Weighted clusters for the spin-1/2 XY model on the kagome lattice with fully connected hexagons, J = (−1, −1, −1), Δ = 0

Spins 1/2 sit on the infinite kagome lattice with fully connected hexagons. Its 2D cell has three sites (A1 to A3), and A2(0,−1) is A2 shifted by (0,−1) cells. Each cell's 15 bonds form three symmetry classes:
class 1, J₁ = −1: A1–A2, A1–A2(0,−1), A1–A3, A1–A3(1,−1), A2–A3, A2–A3(1,0) (making a connected net)
class 2, J₂ = −1: A1–A2(−1,0), A1–A2(1,−1), A1–A3(1,0), A1–A3(0,−1), A2–A3(0,1), A2–A3(1,−1) (second neighbours, making separate nets)
class 3, J₃ = −1: A1–A1(1,0), A2–A2(1,−1), A3–A3(0,1) (diameters of the hexagons, making chains)
H = Σ J (SˣᵢSˣⱼ + SʸᵢSʸⱼ + Δ SᶻᵢSᶻⱼ) counts each bond once, with Δ = 0 and ħ = 1. Bound the ground-state energy per site, e.

Bounds are rounded outwards (lower ones down, upper ones up), and a tiny safety margin can shift even round values. Gaps and percentages come from the printed numbers.

Let t₁, t₂, t₃ be the means of ⟨SˣSˣ + SʸSʸ⟩ over each class and z₁, z₂, z₃ those of ⟨SᶻSᶻ⟩ over each class. Then e = −2t₁ − 2t₂ − t₃. One bond splits by its total Sᶻ, with levels −0.5, 0.5, 0. Term by term, e ≥ −5 × 0.5 = −2.5000.

Any state bounds e from above. These repeat a unit along the given cell vectors, perhaps with commuting or disjoint gates on top, so that interval arithmetic can evaluate them on the infinite lattice.
optimized unit | repeated by | e ≤
three unentangled spins | (1,0) (0,1) | −1.25 + 10⁻⁶
three spins with 15 commuting gates exp(−iθSᶻSᶻ), one a bond, in local axes | (1,0) (0,1) | −1.2958
one 15-site cluster | (2,−3) (1,1) | −1.2769
one 15-site cluster joined by three 4-site and one 3-site gate | (2,−3) (1,1) | −1.2883

For Anderson's cluster bound, spread one cell's total couplings, −6 for t₁, −6 for t₂, −3 for t₃, 0 for z₁, 0 for z₂ and 0 for z₃, over the matching terms in a cluster, to make an operator W. Averaged over its symmetry copies, ⟨W⟩ = 3e in the ground state, so e ≥ λ/3 for its lowest eigenvalue λ. The weights can be tuned, and other terms added with weights that cancel over equivalent places, since neither changes that average. These are six of 50 clusters tried with tuned weights, each the best trade-off of bound and simplicity in its size range, except V, picked as a weaker contrast:
I, a 5-site simplex: A1, A3, A1(−1,0), A2(−1,0), A3(0,−1)
II, a 6-site simplex with one of its 24 neighbours: A1, A3, A1(−1,0), A2(−1,0), A2(0,−1), A3(0,−1), A2(−1,−1)
III, a tetrahedron with five of its 19 neighbours: A1, A3, A1(−1,0), A2(−1,0), A1(−1,1), A2(0,−1), A3(0,−1), A2(−1,−1), A3(1,−1)
IV, a 6-site simplex with six of its 24 neighbours: A1, A3, A1(−1,0), A2(−1,0), A2(0,−1), A3(0,−1), A2, A1(0,−1), A3(−1,0), A1(−1,1), A2(−1,−1), A3(1,−1)
V, a class-1 triangle with six of its twelve neighbours and three further sites: A1, A2, A3, A1(1,0), A1(−1,0), A3(0,1), A3(0,−1), A2(1,−1), A2(−1,1), A2(−1,−1), A1(−1,2), A3(2,−1)
VI, a tetrahedron with six of its 20 neighbours and four further sites: A1, A2, A1(1,0), A2(1,−1), A3(1,0), A3(1,−1), A1(0,1), A2(1,0), A2(0,−1), A1(1,−1), A1(0,−1), A2(0,1), A1(1,1), A2(1,−2)

The table has certified lower bounds on e, with the number of free weights in brackets. The gap is from a row's best bound to the best trial state's energy, relative to that energy's magnitude, 1.2958.
cluster | sites | bonds by class | equal weights | tuned weights | added pair terms | added four-site terms | gap | seconds
I | 5 | 4+4+2 | −1.5001 | −1.5001 (6) | none free | −1.5001 (12) | 16% | <0.1
II | 7 | 8+6+3 | −1.4437 | −1.4316 (14) | none free | −1.4316 (76) | 10% | 0.3
III | 9 | 12+6+3 | −1.4166 | −1.4011 (4) | none free | −1.4011 (16) | 8.1% | 0.3
IV | 12 | 18+12+3 | −1.4115 | −1.3801 (4) | none free | −1.3796 (15) | 6.5% | 2
V | 12 | 12+6+6 | −1.4344 | −1.4038 (4) | −1.4025 (6) | not run | 8.2% | 1
VI | 14 | 18+14+7 | −1.4010 | −1.3584 (20) | −1.3583 (30) | not run | 4.8% | 14
On VI, tuned weights close 40% of the gap from −1.4010 and added pair terms 0.095%.

Number the sites of III from 1 to 9. Each row's terms share its weight evenly.
for | terms | equal weight | mean in a ground state of that W | tuned weight
t₁ | 1–2, 3–4, 6–7 | −1.5 | 0.271 | 1.6
t₁ | 1–6, 2–4, 3–7 | −1.5 | 0.273 | 2.8
t₁ | 1–9, 2–5, 3–8, 4–5, 6–9, 7–8 | −3 | 0.276 | −10.4
t₂ | 1–4, 1–7, 2–3, 2–6, 3–6, 4–7 | −6 | 0.290 | −6
t₃ | 1–3, 2–7, 4–6 | −3 | 0.289 | −3
z₁ | 1–2, 3–4, 6–7 | 0 | −0.024 | 4.1
z₁ | 1–6, 2–4, 3–7 | 0 | −0.024 | 5.1
z₁ | 1–9, 2–5, 3–8, 4–5, 6–9, 7–8 | 0 | −0.039 | −9.2
z₂ | 1–4, 1–7, 2–3, 2–6, 3–6, 4–7 | 0 | −0.043 | 0
z₃ | 1–3, 2–7, 4–6 | 0 | −0.043 | 0
For total Sᶻ = 1/2, 3/2, 5/2, 7/2, 9/2, W's lowest levels are −4.2030, −3.8980, −3.4223, −2.0000, 0.0000. With these rounded weights, interval Cholesky factorization proves W ≥ −4.2031, so e ≥ −1.4011.

The best lower bound is the table's entry for VI with added pair terms, whose certificate isn't printed. So −1.3583 ≤ e ≤ −1.2958, which is 0.0458 to 0.1083 below the unentangled state's −1.25. Quantum Monte Carlo on 972 sites at temperature 1/40 gives an uncertified −1.3033 ± 0.0003, 88% of the way from the lower bound to the upper.
uncertified mean | optimum of cluster VI | best trial state | difference × coefficient in e
t₁ | 0.2686 | 0.2604 | 0.0164
t₂ | 0.2685 | 0.2584 | 0.0202
t₃ | 0.2840 | 0.2584 | 0.0256
z₁ | −0.0212 | −0.0157 | 0.0000
z₂ | −0.0210 | −0.0151 | 0.0000
z₃ | −0.0353 | −0.0151 | 0.0000
The last column adds up to 0.0622, which differs from cluster VI's gap of 0.0625 owing to rounding.

Retuning cluster IV, without added terms, at other values of Δ gives these bounds, beside some of its uncertified means:
Δ | e ≥ | z₁ | z₂ | z₃
−0.6 | −1.4705 | −0.02 | −0.04 | −0.03
−0.4 | −1.4395 | −0.02 | −0.04 | −0.03
−0.2 | −1.4093 | −0.02 | −0.04 | −0.03
0.2 | −1.3517 | −0.02 | −0.03 | −0.03
0.4 | −1.3245 | −0.02 | −0.03 | −0.03
0.8 | −1.2735 | −0.02 | −0.03 | −0.02
Used as a trial state at another Δ, the original ground state has energy e + (−2z₁ − 2z₂ − z₃)(Δ), which can't be below that row's bound. Since e ≤ −1.2958, Δ = 0.8 gives 2z₁ + 2z₂ + z₃ ≤ (−1.2735 + 1.2958)/(−0.8) ≤ −0.027 and Δ = −0.6 gives 2z₁ + 2z₂ + z₃ ≥ (−1.4705 + 1.2958)/0.6 ≥ −0.292.